Ground-state energy of a 6:2:1 mixture of point ions with Z = 1, 2 and 8 in 2 dimensions

Classical point ions of the species P, Q and R, with charges Z = 1, 2 and 8, fill a plane in the proportions 6:2:1. The pair energy is Z_i Z_j/r. A rigid background of charge density −1 neutralizes them, so a formula unit takes the area 18. Bound E₀, the infimum of the energy per formula unit P₆Q₂R over all periodic arrangements, with any cell.

Bounds are rounded outwards (lower ones down, upper ones up). Gaps and other differences come from the printed bounds.

Write 1/r = ∫ exp(−τr²) dτ/√(πτ). Each Gaussian is nonnegative and so is its transform, so it contributes at least the larger of 0 and ½[18π/τ − 78], from the mean density and ΣZ² = 78, before the background removes the first term. They cross at τ = (3/13)π. Integrating gives Onsager's smearing bound, E₀ ≥ −2 × 78 × √(3/13) ≥ −74.94.

Neutral crystals can coexist as thick slabs, and their energies add. The table gives Ewald energies per particle. It has the pure crystals and the best compounds tried (overall or for this composition), whose free parameters are tuned within a range.
formula | structure type | if unmixed | change | value, at most
P | triangular | – | – | −1.960515
Q | triangular | – | – | −5.545176
R | triangular | – | – | −44.361408
PR | checkerboard | −23.160962 | −0.12 | −23.280491
P₂R | double rows (b/a = 2.2) | −16.094146 | −0.13 | −16.220344
P₂R | centred honeycomb | −16.094146 | −0.12 | −16.211141
Q₂R | double rows (b/a = 2.63) | −18.483920 | −0.12 | −18.602017
P₄R | squares in squares | −10.440694 | −0.11 | −10.553336
Q₄R | squares in squares | −13.308422 | −0.084 | −13.392681
P₆R | triangles in triangles | −8.017785 | −0.11 | −8.131771
The lowest combination with the right composition is 2 Q + P₆R, with E ≤ −68.0127. Here P₆R is p6mm with a = 4.021, R at (0, 0), P at (0.425, 0.85).

More generally, replace each pair energy by a smooth h_ij(r) that is no larger. If the matrix of Fourier transforms ĥ_ij(k) is positive semidefinite, the sum of h over all pairs and self-pairs is a sum of squares over k, so keeping k = 0 alone gives E₀ ≥ [Σ n_i n_j ∫(h_ij − v_ij)/18 − Σ n_i h_ii(0)]/2, where n = 6, 2, 1 and v_ij is the true pair energy. A semidefinite program takes h_ij as a Gaussian-smoothed pair energy plus a polynomial in r² times a Gaussian, and interval arithmetic verifies it. Its dual is the relaxed optimum, a set of neighbour shells (uncertified, and counted only above 0.02 neighbours) that no crystal need have. The table has the nearest shell of the pairs with R. Gaps are relative to the size of the upper bound.
method | R around P | R around Q | R around R | lower bound | gap | seconds (per Gaussian width)
Gaussians | – | – | – | −74.94 | 10% | –
degree 3 | 3.02 at 2.22 | 495 at 3.30 | – | −68.405 | 0.58% | 0.3
degree 7 | 1.52 at 2.01 | 1.15 at 2.34 | – | −68.116 | 0.15% | 0.7
degree 15 | 1.54 at 2.00 | 0.64 at 2.26 | 2.97 at 4.03 | −68.1009 | 0.13% | 1.2
degree 25 | 1.54 at 2.00 | 0.63 at 2.25 | 3 at 4.03 | −68.1007 | 0.13% | 2.8
So −68.1007 ≤ E₀ ≤ −68.0127. For comparison, Q has 6 Q around Q at 1.52; P₆R has 1 P around P at 1.04, 2 R around P at 2.08 and 6 R around R at 4.02.

Do the species mix? For one species with Z = 1 at density 1, the same method proves an energy ε of at least −1.9605158 per particle. By scaling, a fully separated state, whatever its crystals, has E ≥ Σ n Z^(3/2) ε ≥ −67.2149, and the pure crystals above give E ≤ −67.2148. The combination above is lower, so mixing saves between 0.7978 and 0.8859 per formula unit.